Exactly solvable pieces for the mixed-spin (1, 3/2) Heisenberg model on a 1/4-depleted simple cubic lattice, J = (1, 2/3)

Spins 1 (A sites) and 3/2 (B sites) sit on an infinite simple cubic lattice with 1/4 of its sites removed. Its 3D cell has six sites (A1, A2, B1 to B4), and B1(0,0,1) is B1 shifted by (0,0,1) cells. Each cell's twelve bonds form two symmetry classes:
class 1, J₁ = 1: A1–B1, A1–B1(0,0,1), A1–B2, A1–B2(0,1,0), A2–B3, A2–B3(0,0,−1), A2–B4, A2–B4(0,−1,0) (making sheets)
class 2, J₂ = 2/3: A1–B3, A1–B4(−1,0,0), A2–B1, A2–B2(1,0,0) (making three-site paths)
H = Σ J Sᵢ·Sⱼ counts each bond once, with ħ = 1. Bound the ground-state energy per site, e.

Decimal bounds are rounded outwards (lower ones down, upper ones up). Gaps and percentages come from the printed numbers.

Let cₖ be the mean of ⟨S·S⟩ over class k. The classes have 4/3 and 2/3 bonds per site, so e = (4/3)c₁ + (4/9)c₂. An operator inequality on a small piece, averaged over its symmetry copies, constrains c₁ and c₂ in any state. Minimizing e under such constraints gives a lower bound. A piece's sites are numbered as listed, and a sum of spins shares its letter with its quantum number.

Single bonds allow −5/2 ≤ c₁, c₂ ≤ 3/2 for spins 1 and 3/2, so e ≥ −40/9, with the optimum c = (−5/2, −5/2).

Stars.
(a) On the four-arm star {A1, B1, B2, B1(0,0,1), B2(0,1,0)}, K = S₂+S₃+S₄+S₅ and T = S₁+K give S₁·K = (1/2)T(T+1) − (1/2)K(K+1) − 1, with minimum −7 at (K, T) = (6, 5) (next −6 at (5, 4), then −5 at (4, 3)). Its four bonds of class 1 give 4c₁ ≥ −7, which the last optimum's −10 violates.
(b) On the six-arm star {A1, B1, B2, B3, B1(0,0,1), B2(0,1,0), B4(−1,0,0)}, K = S₂+…+S₇ and T = S₁+K give S₁·K = (1/2)T(T+1) − (1/2)K(K+1) − 1, with minimum −10 at (K, T) = (9, 8) (next −9 at (8, 7), then −8 at (7, 6)). Its bonds 1–2, 1–3, 1–5, 1–6 (class 1) and 1–4, 1–7 (class 2) give 4c₁ + 2c₂ ≥ −10, which the last optimum's −15 violates.
By (a) and (b), e = (1/9)(4c₁) + (2/9)(4c₁ + 2c₂) ≥ −7/9 − 20/9 = −3, now at c = (−7/4, −3/2).

Complete multipartite pieces.
(c) On the square {A1, A2, B1, B3} (opposite corners first), K = S₁+S₂, L = S₃+S₄ and T = K+L give K·L = (1/2)T(T+1) − (1/2)L(L+1) − (1/2)K(K+1), with minimum −8 at (K, L, T) = (2, 3, 1) (next −6 at (2, 2, 0) and (2, 3, 2)). Its bonds 1–3, 2–4 (class 1) and 1–4, 2–3 (class 2) give 2c₁ + 2c₂ ≥ −8, which the last optimum's −13/2 satisfies.
They gain nothing, as c = (−7/4, −3/2) still satisfies the one inequality kept for these pieces.

Trial states give upper bounds.
Put B1, B2, B3 and B4 down and A1 and A2 up in every cell. Then 8 of 8 and 4 of 4 bonds are antiparallel, so c = (−3/2, −3/2) and e ≤ −8/3 < −2.6666.
On each antiparallel bond, with i up and j down, now apply exp(−2iθ SˣᵢSʸⱼ), and write s = sin θ, u = cos θ. These gates commute, and a partner of spin S shortens a site's mean spin by u^(2S). Summing 2S over a site's partners gives m = 18 (A1, A2) and 6 (B1, B2, B3, B4). With g = uᵐ⁻¹, a gated bond's ⟨S·S⟩ is multiplied by gᵢgⱼ + s(gᵢ + gⱼ):
  c₁ = −(3/2)u²² − (3/2)su⁵ − (3/2)su¹⁷
  c₂ = −(3/2)u²² − (3/2)su⁵ − (3/2)su¹⁷
At s = 0.09, c ≈ (−1.629899, −1.629899) and e ≤ −2.8975.

Each row keeps the pieces above it, except in the last column. Gaps run from the exact fractions above to the −2.8975 of the gated state, relative to its magnitude.
pieces added | inequalities kept for these pieces (the strongest for each left side) | e ≥ | gap | e ≥ from these and single bonds
single bonds | 4 | −4.4445 | 53% | −4.4445
stars | 6 | −3.0000 | 3.5% | −3.0000
complete multipartite pieces | 1 | −3.0000 | 3.5% | −4.0000
The last column also rests on:
  for complete multipartite pieces, e = (8/9)c₁ + (2/9)(2c₁ + 2c₂) ≥ −20/9 − 16/9 = −4
Of the inequalities kept in all rows together, four aren't printed above, as no bound in the table needs them.

So −3.0000 ≤ e ≤ −2.8975. The gated state leaves slack 0.4804 in (a) and 0.2206 in (b). Multiplied by 1/9 and 2/9, that is 52% and 48% of the gap of 0.1025. With e ≤ −2.8975, the inequalities above force −1.750 ≤ c₁ ≤ −1.519; −1.962 ≤ c₂ ≤ −1.269. Separable pairs have c₁ ≥ −3/2, so there are entangled bonds in class 1.

Varying J₂ alone also uses:
  2c₁ + 2c₂ ≥ −7, from equal weights on the four-arm star {A1, B1, B2, B3, B4(−1,0,0)}
The bound is then a broken line:
J₂ | optimal c | e ≥
0 to 1 | (−7/4, −3/2) | −7/3 − J₂
1 to 2 | (−3/2, −2) | −2 − (4/3)J₂